A lower bound worked in full for HPSiPH, (4e, 4o)

The model geometry is C2, with these bond lengths in Å: each Si–P 2.06; P1–H1, P2–H2 1.40. Angles: P1–Si–P2 180°, H1–P1–Si 91°. Dihedral: H1–P1–P2–H2 −92°. H is the Coulomb Hamiltonian of 4 electrons in the 4 natural orbitals of a ¹A CASSCF/cc-pVDZ solution, with 21 inner orbitals (11 a, 10 b) kept full.

Orbitals (C2 labels; main atomic weights):
1 (b): π(Si–P); P 3p 62%, Si 3p 35%
2 (a): π(Si–P); P 3p 62%, Si 3p 23%
3 (b): π*(Si–P); Si 3p 55%, P 3p 34%
4 (a): π*(Si–P); Si 3p 42%, P 3p 38%, non-valence 10%

With E_pq = Σ_σ a†_pσ a_qσ, and leaving out the constant energy of the nuclei and inner orbitals, H = Σ h_pq E_pq + ½ Σ (pq|rs)(E_pq E_rs − δ_qr E_ps). The integrals below, rounded to whole millihartrees (mEh), define this finite model, whose lower bounds say nothing about the continuum. Those not related to them by permutation symmetry are zero.
h₁₁ = −1064, h₂₂ = −1098, h₃₃ = −877, h₄₄ = −874, h₁₃ = 54, h₂₄ = −63
(11|11) = 268, (22|22) = 278, (33|33) = 290, (44|44) = 308, (11|22) = 267, (11|33) = 271, (11|44) = 269, (22|33) = 272, (22|44) = 285, (33|44) = 283
(12|12) = 85, (13|13) = 55, (14|14) = 39, (23|23) = 50, (24|24) = 62, (34|34) = 58
(11|13) = −11, (11|24) = 7, (12|14) = −35, (12|23) = 34, (12|34) = −64, (13|22) = −8, (13|24) = −50, (13|33) = −24, (13|44) = −20, (14|23) = −42, (14|34) = 23, (22|24) = 19, (23|34) = −20, (24|33) = 21, (24|44) = 36

Enclose its lowest singlet energy E by a trial state and a certificate short enough to check.

Energy bounds are rounded outwards (lower ones down, upper ones up), and floors on eigenvalues and the certificate's constant are rounded down. Gaps come from the printed energies.

The determinant Φ with occupations |2200⟩ has E₀ = 2h₁₁ + 2h₂₂ + (11|11) + (22|22) + 4(11|22) − 2(12|12) = −2880. These orthogonal functions have its spin:
E₄₂²Φ/2, with coupling to Φ (24|24) = 62, lies −2h₂₂ + 2h₄₄ − (22|22) + (44|44) − 4(11|22) + 4(11|44) + 2(12|12) − 2(14|14) = 578 above it
E₃₁²Φ/2, with coupling to Φ (13|13) = 55, lies −2h₁₁ + 2h₃₃ − (11|11) + (33|33) − 4(11|22) + 4(22|33) + 2(12|12) − 2(23|23) = 486 above it
E₃₂E₄₁Φ, with squared norm 4 and coupling to Φ −2(13|24) + 4(14|23) = −68
E₃₂²Φ/2, with coupling to Φ (23|23) = 50
E₄₁²Φ/2, with coupling to Φ (14|14) = 39
On Φ and these, H − E₀ has the lower triangle [0; 62, 578; 55, 0, 486; −68, 228, 228, 2292; 50, 58, 85, −40, 530; 39, 85, 58, −40, 0, 538]. The coefficients 1, −0.11, −0.12, 0.05, −0.06, −0.04 give E ≤ −2880 − 21.8186/1.0417 ≤ −2900.94. Full CI, which is numerically exact, gives E ≤ −2917.160, so the correlation energy E₀ − E is 37.160 mEh.

On 4 electrons, H is a sum over pairs of K = (h + h′)/3 + v, where h and h′ act on the pair's two electrons and v is their repulsion. A singlet has on average 3 singlet and 3 triplet pairs. Each costs at least K's lowest eigenvalue for its spin (the D condition). The normalized pair 11 has 2×(−1064)/3 + 268 = −441.3, and 12 has (−1064 − 1098)/3 + 267 ± 85. Here are K's blocks, as rounded lower triangles, each with a floor on its eigenvalues that was proved by exact elimination.
Singlet 11, 13, 22, 24, 33, 44: [−441.3; 9.9, −321.0; 85.0, 48.1, −454.0; −49.5, −106.0, −2.8, −310.3; 55.0, −8.5, 50.0, −28.3, −294.7; 39.0, 32.5, 62.0, 21.2, 58.0, −274.7] ≥ −547.7
Singlet 12, 14, 23, 34: [−368.7; −49.0, −338.0; 44.0, −114.0, −336.3; −92.0, 21.0, −20.0, −242.7] ≥ −451.6
Triplet 12, 14, 23, 34: [−538.7; 21.0, −416.0; 24.0, −14.0, −436.3; −8.0, −25.0, −20.0, −358.7] ≥ −548.3
Triplet 13, 24: [−431.0; −22.0, −434.3] ≥ −454.8
So E ≥ −3×547.7 − 3×548.3 = −3288.0, a gap of 998% of the correlation energy.

Holes give the Q condition. The full shell has the Fock elements F₁₁ = −1064 + 268 + 2×267 − 85 + 2×271 − 55 + 2×269 − 39 = 639, F₂₂ = −1098 + 278 + 2×267 − 85 + 2×272 − 50 + 2×285 − 62 = 631, F₃₃ = −877 + 290 + 2×271 − 55 + 2×272 − 50 + 2×283 − 58 = 902, F₄₄ = −874 + 308 + 2×269 − 39 + 2×285 − 62 + 2×283 − 58 = 949, F₁₃ = −94 and F₂₄ = 103, and the energy tr(h + F) = −792. Its 4 holes have −F for h and the same repulsion, and form 3 singlet and 3 triplet pairs.
Singlet 11, 13, 22, 24, 33, 44: [−158.0; 28.8, −187.7; 85.0, 48.1, −142.7; −49.5, −106.0, −21.7, −179.7; 55.0, 10.4, 50.0, −28.3, −311.3; 39.0, 32.5, 62.0, 2.4, 58.0, −324.7] ≥ −384.6
Singlet 12, 14, 23, 34: [−71.3; −62.3, −221.3; 57.3, −114.0, −189.0; −92.0, 34.3, −33.3, −276.0] ≥ −320.8
Triplet 12, 14, 23, 34: [−241.3; 7.7, −299.3; 10.7, −14.0, −289.0; −8.0, −11.7, −6.7, −392.0] ≥ −394.4
Triplet 13, 24: [−297.7; −22.0, −303.7] ≥ −323.0
So E ≥ −792 − 3×384.6 − 3×394.4 = −3129.0, a gap of 570%.

Subtracting squares first does better. Let γ_pq = ⟨E_pq⟩ and Γ_pq,rs = Σ_στ ⟨a†_pσ a†_qτ a_sτ a_rσ⟩ = Γ_qp,sr = Γ_rs,pq in a real state, so that ⟨H⟩ = Σ h_pq γ_pq + ½ Σ (pr|qs) Γ_pq,rs. ‖B‖² is ⟨B†B⟩ summed over any spin components, P†_pq = a†_p↑a†_q↓ + a†_q↑a†_p↓ (one term if p = q), and σ_pq = a†_p σ a_q with Pauli's matrices.
s₁ = ‖P†₁₂ + 0.77P†₂₃ − 0.64P†₁₄ − 0.19P†₃₄‖² = 4.0772 − 1.4096γ₁₁ − 1.5929γ₂₂ − 0.629γ₃₃ − 0.4457γ₄₄ − 1.7832γ₁₃ + 1.5726γ₂₄ + Γ₁₂,₁₂ + Γ₁₂,₂₁ + 0.4096Γ₁₄,₁₄ + 0.4096Γ₁₄,₄₁ + 0.5929Γ₂₃,₂₃ + 0.5929Γ₂₃,₃₂ + 0.0361Γ₃₄,₃₄ + 0.0361Γ₃₄,₄₃ − 1.28Γ₁₂,₁₄ + 1.54Γ₁₂,₂₃ + 1.54Γ₁₂,₃₂ − 0.38Γ₁₂,₃₄ − 1.28Γ₁₂,₄₁ − 0.38Γ₁₂,₄₃ − 0.9856Γ₁₄,₂₃ − 0.9856Γ₁₄,₃₂ + 0.2432Γ₁₄,₃₄ + 0.2432Γ₁₄,₄₃ − 0.2926Γ₂₃,₃₄ − 0.2926Γ₂₃,₄₃
s₂ = ‖P†₁₁ + 0.97P†₂₂ + 0.22P†₃₃ + 0.19P†₄₄‖² = 2.0254 − γ₁₁ − 0.9409γ₂₂ − 0.0484γ₃₃ − 0.0361γ₄₄ + 0.5Γ₁₁,₁₁ + 0.47045Γ₂₂,₂₂ + 0.0242Γ₃₃,₃₃ + 0.01805Γ₄₄,₄₄ + 0.97Γ₁₁,₂₂ + 0.22Γ₁₁,₃₃ + 0.19Γ₁₁,₄₄ + 0.2134Γ₂₂,₃₃ + 0.1843Γ₂₂,₄₄ + 0.0418Γ₃₃,₄₄
s₃ = ‖P†₁₂ − 0.97P†₂₃ + 0.45P†₁₄ − 0.18P†₃₄‖² = 4.3516 − 1.2025γ₁₁ − 1.9409γ₂₂ − 0.9733γ₃₃ − 0.2349γ₄₄ + 2.102γ₁₃ − 1.2492γ₂₄ + Γ₁₂,₁₂ + Γ₁₂,₂₁ + 0.2025Γ₁₄,₁₄ + 0.2025Γ₁₄,₄₁ + 0.9409Γ₂₃,₂₃ + 0.9409Γ₂₃,₃₂ + 0.0324Γ₃₄,₃₄ + 0.0324Γ₃₄,₄₃ + 0.9Γ₁₂,₁₄ − 1.94Γ₁₂,₂₃ − 1.94Γ₁₂,₃₂ − 0.36Γ₁₂,₃₄ + 0.9Γ₁₂,₄₁ − 0.36Γ₁₂,₄₃ − 0.873Γ₁₄,₂₃ − 0.873Γ₁₄,₃₂ − 0.162Γ₁₄,₃₄ − 0.162Γ₁₄,₄₃ + 0.3492Γ₂₃,₃₄ + 0.3492Γ₂₃,₄₃
s₄ = ‖P†₂₄ − 0.85P†₁₃ − 0.68P†₁₁ − 0.12P†₃₃‖² = 3.9218 − 1.1849γ₁₁ − γ₂₂ − 0.7369γ₃₃ − γ₄₄ − 1.36γ₁₃ + 0.2312Γ₁₁,₁₁ + 0.7225Γ₁₃,₁₃ + 0.7225Γ₁₃,₃₁ + Γ₂₄,₂₄ + Γ₂₄,₄₂ + 0.0072Γ₃₃,₃₃ + 1.156Γ₁₁,₁₃ − 1.36Γ₁₁,₂₄ + 0.0816Γ₁₁,₃₃ − 1.7Γ₁₃,₂₄ + 0.204Γ₁₃,₃₃ − 1.7Γ₁₃,₄₂ − 0.24Γ₂₄,₃₃
s₅ = ‖P†₁₃ − 0.73P†₂₄ + 0.66P†₂₂ + 0.1P†₄₄‖² = 3.5114 − γ₁₁ − 0.9685γ₂₂ − γ₃₃ − 0.5429γ₄₄ + 1.1096γ₂₄ + Γ₁₃,₁₃ + Γ₁₃,₃₁ + 0.2178Γ₂₂,₂₂ + 0.5329Γ₂₄,₂₄ + 0.5329Γ₂₄,₄₂ + 0.005Γ₄₄,₄₄ + 1.32Γ₁₃,₂₂ − 1.46Γ₁₃,₂₄ − 1.46Γ₁₃,₄₂ + 0.2Γ₁₃,₄₄ − 0.9636Γ₂₂,₂₄ + 0.066Γ₂₂,₄₄ − 0.146Γ₂₄,₄₄
s₆ = ‖σ₂₃ − 0.85σ₁₄ − 0.17σ₃₂ + 0.14σ₄₁‖² = 0.0588γ₁₁ + 0.0867γ₂₂ + 3γ₃₃ + 2.1675γ₄₄ − 1.4842Γ₁₄,₁₄ − 0.7421Γ₁₄,₄₁ − 2.0578Γ₂₃,₂₃ − 1.0289Γ₂₃,₃₂ + 0.714Γ₁₁,₄₄ − 1.138Γ₁₂,₃₄ − 0.569Γ₁₂,₄₃ + 3.4952Γ₁₃,₂₄ + 1.7476Γ₁₃,₄₂ + 1.02Γ₂₂,₃₃
s₇ = ‖E₂₄ − 0.44E₁₃ + 0.22E₄₂ − 0.2E₃₁‖² = 0.04γ₁₁ + 0.0484γ₂₂ + 0.1936γ₃₃ + γ₄₄ + 0.2336Γ₁₃,₃₁ + 1.0484Γ₂₄,₄₂ + 0.176Γ₁₁,₃₃ − 0.5936Γ₁₂,₃₄ − 0.968Γ₁₄,₃₂ + 0.44Γ₂₂,₄₄
s₈ = ‖σ₂₄ − 0.91σ₁₃ − 0.23σ₄₂ + 0.21σ₃₁‖² = 0.1323γ₁₁ + 0.1587γ₂₂ + 2.4843γ₃₃ + 3γ₄₄ − 1.7444Γ₁₃,₁₃ − 0.8722Γ₁₃,₃₁ − 2.1058Γ₂₄,₂₄ − 1.0529Γ₂₄,₄₂ + 1.1466Γ₁₁,₃₃ − 0.8386Γ₁₂,₃₄ − 1.6772Γ₁₂,₄₃ + 3.8332Γ₁₄,₂₃ + 1.9166Γ₁₄,₃₂ + 1.38Γ₂₂,₄₄
s₉ = ‖P†₁₄ + 0.62P†₂₃ + 0.15P†₁₂ − 0.02P†₃₄‖² = 2.8146 − 1.0225γ₁₁ − 0.4069γ₂₂ − 0.3848γ₃₃ − 1.0004γ₄₄ − 0.146γ₁₃ − 0.2752γ₂₄ + 0.0225Γ₁₂,₁₂ + 0.0225Γ₁₂,₂₁ + Γ₁₄,₁₄ + Γ₁₄,₄₁ + 0.3844Γ₂₃,₂₃ + 0.3844Γ₂₃,₃₂ + 0.0004Γ₃₄,₃₄ + 0.0004Γ₃₄,₄₃ + 0.3Γ₁₂,₁₄ + 0.186Γ₁₂,₂₃ + 0.186Γ₁₂,₃₂ − 0.006Γ₁₂,₃₄ + 0.3Γ₁₂,₄₁ − 0.006Γ₁₂,₄₃ + 1.24Γ₁₄,₂₃ + 1.24Γ₁₄,₃₂ − 0.04Γ₁₄,₃₄ − 0.04Γ₁₄,₄₃ − 0.0248Γ₂₃,₃₄ − 0.0248Γ₂₃,₄₃

In ⟨H⟩ − 68.6s₁ − 85s₂ − 22.4s₃ − 48s₄ − 46s₅ − 16.4s₆ − 26s₇ − 10s₈ − 3.8s₉, these coefficients change:
constant: −4.0772×68.6 − 2.0254×85 − 4.3516×22.4 − 3.9218×48 − 3.5114×46 − 2.8146×3.8 ≥ −909.8
γ₁₁: −1064 + 1.4096×68.6 + 85 + 1.2025×22.4 + 1.1849×48 + 46 − 0.0588×16.4 − 0.04×26 − 0.1323×10 + 1.0225×3.8 ≈ −751.93
γ₂₂: −1098 + 1.5929×68.6 + 0.9409×85 + 1.9409×22.4 + 48 + 0.9685×46 − 0.0867×16.4 − 0.0484×26 − 0.1587×10 + 0.4069×3.8 ≈ −775.44
γ₃₃: −877 + 0.629×68.6 + 0.0484×85 + 0.9733×22.4 + 0.7369×48 + 46 − 3×16.4 − 0.1936×26 − 2.4843×10 + 0.3848×3.8 ≈ −804.18
γ₄₄: −874 + 0.4457×68.6 + 0.0361×85 + 0.2349×22.4 + 48 + 0.5429×46 − 2.1675×16.4 − 26 − 3×10 + 1.0004×3.8 ≈ −849.87
γ₁₃: 108 + 1.7832×68.6 − 2.102×22.4 + 1.36×48 + 0.146×3.8 ≈ 249.08
γ₂₄: −126 − 1.5726×68.6 + 1.2492×22.4 − 1.1096×46 + 0.2752×3.8 ≈ −255.89
Γ₁₁,₁₁: 134 − 0.5×85 − 0.2312×48 ≈ 80.4
Γ₁₂,₁₂: 267 − 68.6 − 22.4 − 0.0225×3.8 ≈ 175.91
Γ₁₂,₂₁: 85 − 68.6 − 22.4 − 0.0225×3.8 ≈ −6.09
Γ₁₃,₁₃: 271 − 0.7225×48 − 46 + 1.7444×10 ≈ 207.76
Γ₁₃,₃₁: 55 − 0.7225×48 − 46 − 0.2336×26 + 0.8722×10 ≈ −23.03
Γ₁₄,₁₄: 269 − 0.4096×68.6 − 0.2025×22.4 + 1.4842×16.4 − 3.8 ≈ 256.91
Γ₁₄,₄₁: 39 − 0.4096×68.6 − 0.2025×22.4 + 0.7421×16.4 − 3.8 ≈ 14.74
Γ₂₂,₂₂: 139 − 0.47045×85 − 0.2178×46 ≈ 88.99
Γ₂₃,₂₃: 272 − 0.5929×68.6 − 0.9409×22.4 + 2.0578×16.4 − 0.3844×3.8 ≈ 242.54
Γ₂₃,₃₂: 50 − 0.5929×68.6 − 0.9409×22.4 + 1.0289×16.4 − 0.3844×3.8 ≈ 3.66
Γ₂₄,₂₄: 285 − 48 − 0.5329×46 + 2.1058×10 ≈ 233.54
Γ₂₄,₄₂: 62 − 48 − 0.5329×46 − 1.0484×26 + 1.0529×10 ≈ −27.24
Γ₃₃,₃₃: 145 − 0.0242×85 − 0.0072×48 ≈ 142.6
Γ₃₄,₃₄: 283 − 0.0361×68.6 − 0.0324×22.4 − 0.0004×3.8 ≈ 279.8
Γ₃₄,₄₃: 58 − 0.0361×68.6 − 0.0324×22.4 − 0.0004×3.8 ≈ 54.8
Γ₄₄,₄₄: 154 − 0.01805×85 − 0.005×46 ≈ 152.24
Γ₁₁,₁₃: −22 − 1.156×48 ≈ −77.49
Γ₁₁,₂₂: 85 − 0.97×85 = 2.55
Γ₁₁,₂₄: −70 + 1.36×48 = −4.72
Γ₁₁,₃₃: 55 − 0.22×85 − 0.0816×48 − 0.176×26 − 1.1466×10 ≈ 16.34
Γ₁₁,₄₄: 39 − 0.19×85 − 0.714×16.4 ≈ 11.14
Γ₁₂,₁₄: 14 + 1.28×68.6 − 0.9×22.4 − 0.3×3.8 ≈ 80.51
Γ₁₂,₂₃: 68 − 1.54×68.6 + 1.94×22.4 − 0.186×3.8 ≈ 5.11
Γ₁₂,₃₂: −16 − 1.54×68.6 + 1.94×22.4 − 0.186×3.8 ≈ −78.89
Γ₁₂,₃₄: −100 + 0.38×68.6 + 0.36×22.4 + 1.138×16.4 + 0.5936×26 + 0.8386×10 + 0.006×3.8 ≈ −23.36
Γ₁₂,₄₁: −70 + 1.28×68.6 − 0.9×22.4 − 0.3×3.8 ≈ −3.49
Γ₁₂,₄₃: −84 + 0.38×68.6 + 0.36×22.4 + 0.569×16.4 + 1.6772×10 + 0.006×3.8 ≈ −23.74
Γ₁₃,₂₂: 68 − 1.32×46 = 7.28
Γ₁₃,₂₄: −128 + 1.7×48 + 1.46×46 − 3.4952×16.4 ≈ −36.56
Γ₁₃,₃₃: −48 − 0.204×48 ≈ −57.79
Γ₁₃,₄₂: −84 + 1.7×48 + 1.46×46 − 1.7476×16.4 ≈ 36.1
Γ₁₃,₄₄: 46 − 0.2×46 = 36.8
Γ₁₄,₂₃: −128 + 0.9856×68.6 + 0.873×22.4 − 3.8332×10 − 1.24×3.8 ≈ −83.88
Γ₁₄,₃₂: −100 + 0.9856×68.6 + 0.873×22.4 + 0.968×26 − 1.9166×10 − 1.24×3.8 ≈ −11.54
Γ₁₄,₃₄: −40 − 0.2432×68.6 + 0.162×22.4 + 0.04×3.8 ≈ −52.9
Γ₁₄,₄₃: 46 − 0.2432×68.6 + 0.162×22.4 + 0.04×3.8 ≈ 33.1
Γ₂₂,₂₄: 38 + 0.9636×46 ≈ 82.33
Γ₂₂,₃₃: 50 − 0.2134×85 − 1.02×16.4 ≈ 15.13
Γ₂₂,₄₄: 62 − 0.1843×85 − 0.066×46 − 0.44×26 − 1.38×10 ≈ 18.06
Γ₂₃,₃₄: −40 + 0.2926×68.6 − 0.3492×22.4 + 0.0248×3.8 ≈ −27.66
Γ₂₃,₄₃: 42 + 0.2926×68.6 − 0.3492×22.4 + 0.0248×3.8 ≈ 54.34
Γ₂₄,₃₃: −40 + 0.24×48 = −28.48
Γ₂₄,₄₄: 72 + 0.146×46 ≈ 78.72
Γ₃₃,₄₄: 58 − 0.0418×85 ≈ 54.45
Sharing each, unrounded, among its equal moments gives new integrals, and a new K.
Singlet 11, 13, 22, 24, 33, 44: [−340.48; 3.92, −333.97; 2.55, 5.15, −338.98; −3.34, −0.23, −2.10, −335.47; 16.34, 17.84, 15.13, −20.14, −250.92; 11.14, 26.02, 18.06, −4.65, 54.45, −262.11] ≥ −343.73
Singlet 12, 14, 23, 34: [−339.30; −4.14, −262.29; 4.62, −47.71, −280.34; −23.55, 31.61, −29.30, −216.76] ≥ −343.71
Triplet 12, 14, 23, 34: [−327.13; −0.65, −291.76; 0.49, −36.17, −287.67; 0.19, −1.49, 1.65, −326.35] ≥ −327.20
Triplet 13, 24: [−287.91; −36.33, −280.98] ≥ −320.95
So E ≥ −909.8 − 3×343.73 − 3×327.20 = −2922.59, a gap of 15%, and with the short trial state −2922.59 ≤ E ≤ −2900.94.

What each square buys, with the weights optimized afresh each time:
square | E ≥ with those up to it | E ≥ with all but it
s₁ | −3101.6 | −3104.9
s₂ | −2989.7 | −3074.4
s₃ | −2974.3 | −2964.4
s₄ | −2959.6 | −2954.8
s₅ | −2943.4 | −2947.5
s₆ | −2937.7 | −2934.2
s₇ | −2931.8 | −2934.7
s₈ | −2923.2 | −2931.8
s₉ | −2921.2 | −2923.2

A semidefinite program over all squares of aa, a†a† and a†a (DQG) certifies −2917.833 (a gap of 1.8%, in 0.04 s). Adding T1 and T2′, the sums of two squares of cubic operators whose three-electron terms cancel, gives −2917.162 (within 0.002 mEh).